Local energies for atoms coupled to cavities on a graph of five sites and eight bonds

The bonds ⟨ij⟩ are 1–2, 1–3, 2–3, 2–4, 2–5, 3–4, 3–5, 4–5. N bosonic excitations hop by −Σ t(bᵢ†bⱼ + bⱼ†bᵢ). On site 1 a two-level atom holds at most one, at energy δ, and elsewhere a cavity holds any number, at energy 0. Enclose the lowest eigenvalue E₀ for
  (a) N = 2; t = 3; δ = 4
  (b) N = 2; t = 1 on 2–3, 4–5 and 3 elsewhere; δ = −4

Bounds are rounded outwards (lower ones down, upper ones up). Percentages come from the rounded numbers as printed.

(a) Use the symmetric wavefunction ψ of the N positions, labelled by the sites' occupations. A hop from a site with n bosons then carries a factor n. No off-diagonal element is positive, so by Perron–Frobenius some ground state is nonnegative and has every symmetry. Up to the site permutations (2 3) and (4 5), the amplitudes (with their weights) are ψ₁ on 11000 (4), ψ₂ on 10010 (4), ψ₃ on 02000 (2), ψ₄ on 01100 (2), ψ₅ on 01010 (8), ψ₆ on 00020 (2), ψ₇ on 00011 (2). The weight w counts the configurations that share an amplitude, times N!/Π nᵢ!. H is symmetric for the squared norm Σ wψ², and ⟨H⟩ = Σ wψ(Hψ)/Σ wψ². On the amplitudes, H acts as
  (Hψ)₁ = ψ₁ − 6ψ₂ − 3ψ₃ − 3ψ₄
  (Hψ)₂ = −6ψ₁ + ψ₂ − 6ψ₅
  (Hψ)₃ = −6ψ₁ − 6ψ₄ − 12ψ₅
  (Hψ)₄ = −6ψ₁ − 6ψ₃ − 12ψ₅
  (Hψ)₅ = −3ψ₂ − 3ψ₃ − 3ψ₄ − 6ψ₅ − 3ψ₆ − 3ψ₇
  (Hψ)₆ = −12ψ₅ − 6ψ₇
  (Hψ)₇ = −12ψ₅ − 6ψ₆
The row sums are −11, −11, −24, −24, −21, −18, −18, so E₀ ≥ −24 (Gershgorin).

For any positive ψ, the lowest level is a weighted average of the entry-by-entry ratios Hψ/ψ, as the overlap of ψ with that nonnegative ground state shows. So the least ratio is a lower bound (Barta), while ⟨H⟩ is an upper bound. ψ = (2, 2, 5, 5, 5, 5, 5) gives Hψ = (−40, −40, −102, −102, −96, −90, −90), with ratios −20, −20, −20.4, −20.4, −19.2, −18, −18. The least gives E₀ ≥ −102/5 = −20.4, and ⟨H⟩ = (−320 − 320 − 1020 − 1020 − 3840 − 900 − 900)/(16 + 16 + 50 + 50 + 200 + 50 + 50) = −520/27 ≤ −19.2592.

ψ = (5, 5, 12, 12, 11, 10, 10) gives Hψ = (−97, −91, −234, −234, −213, −192, −192), with ratios of about −19.4, −18.2, −19.5, −19.5, −19.36, −19.2, −19.2. The least gives E₀ ≥ −39/2 = −19.5, and ⟨H⟩ = (−1940 − 1820 − 5616 − 5616 − 18744 − 3840 − 3840)/(100 + 100 + 288 + 288 + 968 + 200 + 200) = −5177/268 ≤ −19.3171.

ψ = (35, 33, 85, 85, 77, 70, 70) gives Hψ = (−673, −639, −1644, −1644, −1491, −1344, −1344), with ratios of about −19.23, −19.36, −19.34, −19.34, −19.36, −19.2, −19.2. The least gives E₀ ≥ −213/11 ≥ −19.3637, and ⟨H⟩ = (−94220 − 84348 − 279480 − 279480 − 918456 − 188160 − 188160)/(4900 + 4356 + 14450 + 14450 + 47432 + 9800 + 9800) ≤ −19.3206.

Hence −19.3637 ≤ E₀ ≤ −19.3206, a gap of 0.22% of the trial energy's depth below the best unsymmetrized configuration (at 0). Numerically (uncertified) E₀ ≈ −19.3209, so the lower bound has over 99% of the slack.

(b) Now
  (Hψ)₁ = −5ψ₁ − 6ψ₂ − 3ψ₃ − 3ψ₄
  (Hψ)₂ = −6ψ₁ − 5ψ₂ − 6ψ₅
  (Hψ)₃ = −6ψ₁ − 2ψ₄ − 12ψ₅
  (Hψ)₄ = −6ψ₁ − 2ψ₃ − 12ψ₅
  (Hψ)₅ = −3ψ₂ − 3ψ₃ − 3ψ₄ − 2ψ₅ − 3ψ₆ − 3ψ₇
  (Hψ)₆ = −12ψ₅ − 2ψ₇
  (Hψ)₇ = −12ψ₅ − 2ψ₆
The row sums are −17, −17, −20, −20, −17, −14, −14, so E₀ ≥ −20.

ψ = (5, 5, 5, 5, 4, 3, 3) gives Hψ = (−85, −79, −88, −88, −71, −54, −54), with ratios −17, −15.8, −17.6, −17.6, −17.75, −18, −18. The least gives E₀ ≥ −18, and ⟨H⟩ = (−1700 − 1580 − 880 − 880 − 2272 − 324 − 324)/(100 + 100 + 50 + 50 + 128 + 18 + 18) = −995/58 ≤ −17.1551.

ψ = (16, 15, 18, 18, 15, 12, 12) gives Hψ = (−278, −261, −312, −312, −255, −204, −204), with ratios of about −17.375, −17.4, −17.33, −17.33, −17, −17, −17. The least gives E₀ ≥ −87/5 = −17.4, and ⟨H⟩ = (−17792 − 15660 − 11232 − 11232 − 30600 − 4896 − 4896)/(1024 + 900 + 648 + 648 + 1800 + 288 + 288) ≤ −17.2101.

ψ = (58, 54, 64, 64, 52, 41, 41) gives Hψ = (−998, −930, −1100, −1100, −896, −706, −706), with ratios of about −17.21, −17.22, −17.19, −17.19, −17.23, −17.22, −17.22. The least gives E₀ ≥ −224/13 ≥ −17.2308, and ⟨H⟩ = (−231536 − 200880 − 140800 − 140800 − 372736 − 57892 − 57892)/(13456 + 11664 + 8192 + 8192 + 21632 + 3362 + 3362) ≤ −17.2135.

Hence −17.2308 ≤ E₀ ≤ −17.2135, a gap of 0.13% of the trial energy's depth below the best unsymmetrized configuration (at −4). Numerically E₀ ≈ −17.21353, so the lower bound has over 99% of the slack.